Kerr modes with hopping on a tree of five sites

The a are boson annihilation operators, with no limit on the numbers n = a†a. Enclose the lowest eigenvalue E₀ of
  (a) H = −4a₁†a₁ + 2a₂†a₂ − 4a₃†a₃ − 4a₄†a₄ + 2a₅†a₅ + a₁†²a₁² + 2a₂†²a₂² + a₃†²a₃² + a₄†²a₄² + a₅†²a₅² − (8a₁ + 3a₂ + 8a₃ + 6a₄ + 3a₅ + a₂†a₁ + a₃†a₂ + 3a₄†a₂ + 3a₅†a₄ + h.c.)
  (b) H = −8a₅†a₅ + a₁†²a₁² + 3a₂†²a₂² + a₃†²a₃² + 2a₄†²a₄² + 3a₅†²a₅² − (12a₁ + 12a₂ + 12a₃ + 8a₄ + 2a₅ + a₂†a₁ + a₃†a₂ + a₄†a₂ + 3a₅†a₄ + h.c.)
  (c) H = 4a₁†a₁ + 4a₃†a₃ + a₄†a₄ + a₅†a₅ + a₁†²a₁² + a₂†²a₂² + a₃†²a₃² + 2a₄†²a₄² + 2a₅†²a₅² − (12a₁ + 2a₂ + 12a₃ + 12a₄ + 2a₅ + 6a₂†a₁ + 6a₃†a₂ + 2a₄†a₂ + 2a₅†a₄ + h.c.)
  (d) H = a₁†a₁ + 6a₂†a₂ + 6a₃†a₃ + 6a₄†a₄ + 6a₅†a₅ + 2a₁†²a₁² + a₂†²a₂² + a₃†²a₃² + 3a₄†²a₄² + a₅†²a₅² − (3a₁ + 6a₂ + 6a₃ + 3a₄ + 6a₅ + 6a₂†a₁ + 2a₃†a₂ + 2a₄†a₂ + 3a₅†a₄ + h.c.)

Bounds are rounded outwards (lower ones down, upper ones up). Percentages come from the rounded numbers as printed.

(a) With |A|² = A†A, put each term that changes the n's into a square:
  (1/6)|2a₁ − 3a₂|² = (2/3)a₁†a₁ + (3/2)a₂†a₂ − (a₂†a₁ + h.c.)
  (1/6)|3a₂ − 2a₃|² = (3/2)a₂†a₂ + (2/3)a₃†a₃ − (a₃†a₂ + h.c.)
  (1/2)|3a₂ − 2a₄|² = (9/2)a₂†a₂ + 2a₄†a₄ − (3a₄†a₂ + h.c.)
  (1/2)|2a₄ − 3a₅|² = 2a₄†a₄ + (9/2)a₅†a₅ − (3a₅†a₄ + h.c.)
  4|−2 + a₁|² = 16 + 4a₁†a₁ − (8a₁ + h.c.)
  (1/2)|−3 + 2a₂|² = 9/2 + 2a₂†a₂ − (3a₂ + h.c.)
  4|−2 + a₃|² = 16 + 4a₃†a₃ − (8a₃ + h.c.)
  (3/5)|−5 + 2a₄|² = 15 + (12/5)a₄†a₄ − (6a₄ + h.c.)
  (3/2)|−2 + a₅|² = 6 + (3/2)a₅†a₅ − (3a₅ + h.c.)
Since a†²a² = n(n − 1), what is left is −115/2 and a function of each whole number n:
  n₁(n₁ − 1) − (26/3)n₁ ≥ −70/3, at n₁ = 5
  2n₂(n₂ − 1) − (15/2)n₂ ≥ −11, at n₂ = 2
  n₃(n₃ − 1) − (26/3)n₃ ≥ −70/3, at n₃ = 5
  n₄(n₄ − 1) − (52/5)n₄ ≥ −162/5, at n₄ = 6
  n₅(n₅ − 1) − 4n₅ ≥ −6, at n₅ = 2
The squares are nonnegative, so adding all this gives E₀ ≥ −4607/30 ≥ −153.5667.

For an upper bound, take coherent states with α = (2, 1.5, 2, 2.5, 1.5), which replace each a and a† by its α. Then ⟨H⟩ = −4·4 + 2·2.25 − 4·4 − 4·6.25 + 2·2.25 + 16 + 2·5.0625 + 16 + 39.0625 + 5.0625 − 16·2 − 6·1.5 − 16·2 − 12·2.5 − 6·1.5 − 2·3 − 2·3 − 6·3.75 − 6·3.75 = −130.75.

Hence −153.5667 ≤ E₀ ≤ −130.75, a gap of 17% of the trial energy's depth below the vacuum (at 0).

(b) Take
  (1/6)|2a₁ − 3a₂|² = (2/3)a₁†a₁ + (3/2)a₂†a₂ − (a₂†a₁ + h.c.)
  (1/6)|3a₂ − 2a₃|² = (3/2)a₂†a₂ + (2/3)a₃†a₃ − (a₃†a₂ + h.c.)
  |a₂ − a₄|² = a₂†a₂ + a₄†a₄ − (a₄†a₂ + h.c.)
  3|a₄ − a₅|² = 3a₄†a₄ + 3a₅†a₅ − (3a₅†a₄ + h.c.)
  6|−2 + a₁|² = 24 + 6a₁†a₁ − (12a₁ + h.c.)
  2|−3 + 2a₂|² = 18 + 8a₂†a₂ − (12a₂ + h.c.)
  6|−2 + a₃|² = 24 + 6a₃†a₃ − (12a₃ + h.c.)
  4|−2 + a₄|² = 16 + 4a₄†a₄ − (8a₄ + h.c.)
  |−2 + a₅|² = 4 + a₅†a₅ − (2a₅ + h.c.)
What is left is −86 and
  n₁(n₁ − 1) − (20/3)n₁ ≥ −44/3, at n₁ = 4
  3n₂(n₂ − 1) − 12n₂ ≥ −18, at n₂ = 2
  n₃(n₃ − 1) − (20/3)n₃ ≥ −44/3, at n₃ = 4
  2n₄(n₄ − 1) − 8n₄ ≥ −12, at n₄ = 2
  3n₅(n₅ − 1) − 12n₅ ≥ −18, at n₅ = 2
So E₀ ≥ −490/3 ≥ −163.3334.

For an upper bound, take coherent states with α = (2, 1.5, 2, 1.5, 1.5). Then ⟨H⟩ = −8·2.25 + 16 + 3·5.0625 + 16 + 2·5.0625 + 3·5.0625 − 24·2 − 24·1.5 − 24·2 − 16·1.5 − 4·1.5 − 2·3 − 2·3 − 2·2.25 − 6·2.25 = −137.5.

Hence −163.3334 ≤ E₀ ≤ −137.5, a gap of 19% of the trial energy's depth below the vacuum (at 0).

(c) Take
  (3/10)|5a₁ − 4a₂|² = (15/2)a₁†a₁ + (24/5)a₂†a₂ − (6a₂†a₁ + h.c.)
  (3/10)|4a₂ − 5a₃|² = (24/5)a₂†a₂ + (15/2)a₃†a₃ − (6a₃†a₂ + h.c.)
  (1/3)|2a₂ − 3a₄|² = (4/3)a₂†a₂ + 3a₄†a₄ − (2a₄†a₂ + h.c.)
  (1/3)|2a₄ − 3a₅|² = (4/3)a₄†a₄ + 3a₅†a₅ − (2a₅†a₄ + h.c.)
  6|−2 + a₁|² = 24 + 6a₁†a₁ − (12a₁ + h.c.)
  |−2 + a₂|² = 4 + a₂†a₂ − (2a₂ + h.c.)
  6|−2 + a₃|² = 24 + 6a₃†a₃ − (12a₃ + h.c.)
  6|−2 + a₄|² = 24 + 6a₄†a₄ − (12a₄ + h.c.)
  2|−1 + a₅|² = 2 + 2a₅†a₅ − (2a₅ + h.c.)
What is left is −78 and
  n₁(n₁ − 1) − (19/2)n₁ ≥ −55/2, at n₁ = 5
  n₂(n₂ − 1) − (179/15)n₂ ≥ −208/5, at n₂ = 6
  n₃(n₃ − 1) − (19/2)n₃ ≥ −55/2, at n₃ = 5
  2n₄(n₄ − 1) − (28/3)n₄ ≥ −16, at n₄ = 3
  2n₅(n₅ − 1) − 4n₅ ≥ −4, at n₅ = 1
So E₀ ≥ −973/5 = −194.6.

For an upper bound, take coherent states with α = (2, 2.5, 2, 1.5, 1). Then ⟨H⟩ = 4·4 + 4·4 + 2.25 + 1 + 16 + 39.0625 + 16 + 2·5.0625 + 2 − 24·2 − 4·2.5 − 24·2 − 24·1.5 − 4 − 12·5 − 12·5 − 4·3.75 − 4·1.5 = −168.5625.

Hence −194.6 ≤ E₀ ≤ −168.5625, a gap of 15% of the trial energy's depth below the vacuum (at 0).

(d) Take
  (3/10)|5a₁ − 4a₂|² = (15/2)a₁†a₁ + (24/5)a₂†a₂ − (6a₂†a₁ + h.c.)
  (1/3)|2a₂ − 3a₃|² = (4/3)a₂†a₂ + 3a₃†a₃ − (2a₃†a₂ + h.c.)
  |a₂ − 2a₄|² = a₂†a₂ + 4a₄†a₄ − (2a₄†a₂ + h.c.)
  (1/2)|3a₄ − 2a₅|² = (9/2)a₄†a₄ + 2a₅†a₅ − (3a₅†a₄ + h.c.)
  (3/2)|−2 + a₁|² = 6 + (3/2)a₁†a₁ − (3a₁ + h.c.)
  (2/5)|−5 + 3a₂|² = 10 + (18/5)a₂†a₂ − (6a₂ + h.c.)
  (3/10)|−5 + 4a₃|² = 15/2 + (24/5)a₃†a₃ − (6a₃ + h.c.)
  3|−1 + a₄|² = 3 + 3a₄†a₄ − (3a₄ + h.c.)
  6|−1 + a₅|² = 6 + 6a₅†a₅ − (6a₅ + h.c.)
What is left is −65/2 and
  2n₁(n₁ − 1) − 8n₁ ≥ −12, at n₁ = 2
  n₂(n₂ − 1) − (71/15)n₂ ≥ −41/5, at n₂ = 3
  n₃(n₃ − 1) − (9/5)n₃ ≥ −9/5, at n₃ = 1
  3n₄(n₄ − 1) − (11/2)n₄ ≥ −11/2, at n₄ = 1
  n₅(n₅ − 1) − 2n₅ ≥ −2, at n₅ = 1
So E₀ ≥ −62.

For an upper bound, take coherent states with α = (1.4, 1.6, 1.2, 0.8, 1). Then ⟨H⟩ = 1.96 + 6·2.56 + 6·1.44 + 6·0.64 + 6 + 2·3.8416 + 6.5536 + 2.0736 + 3·0.4096 + 1 − 6·1.4 − 12·1.6 − 12·1.2 − 6·0.8 − 12 − 12·2.24 − 4·1.92 − 4·1.28 − 6·0.8 = −48.9408.

Hence −62 ≤ E₀ ≤ −48.9408, a gap of 27% of the trial energy's depth below the vacuum (at 0).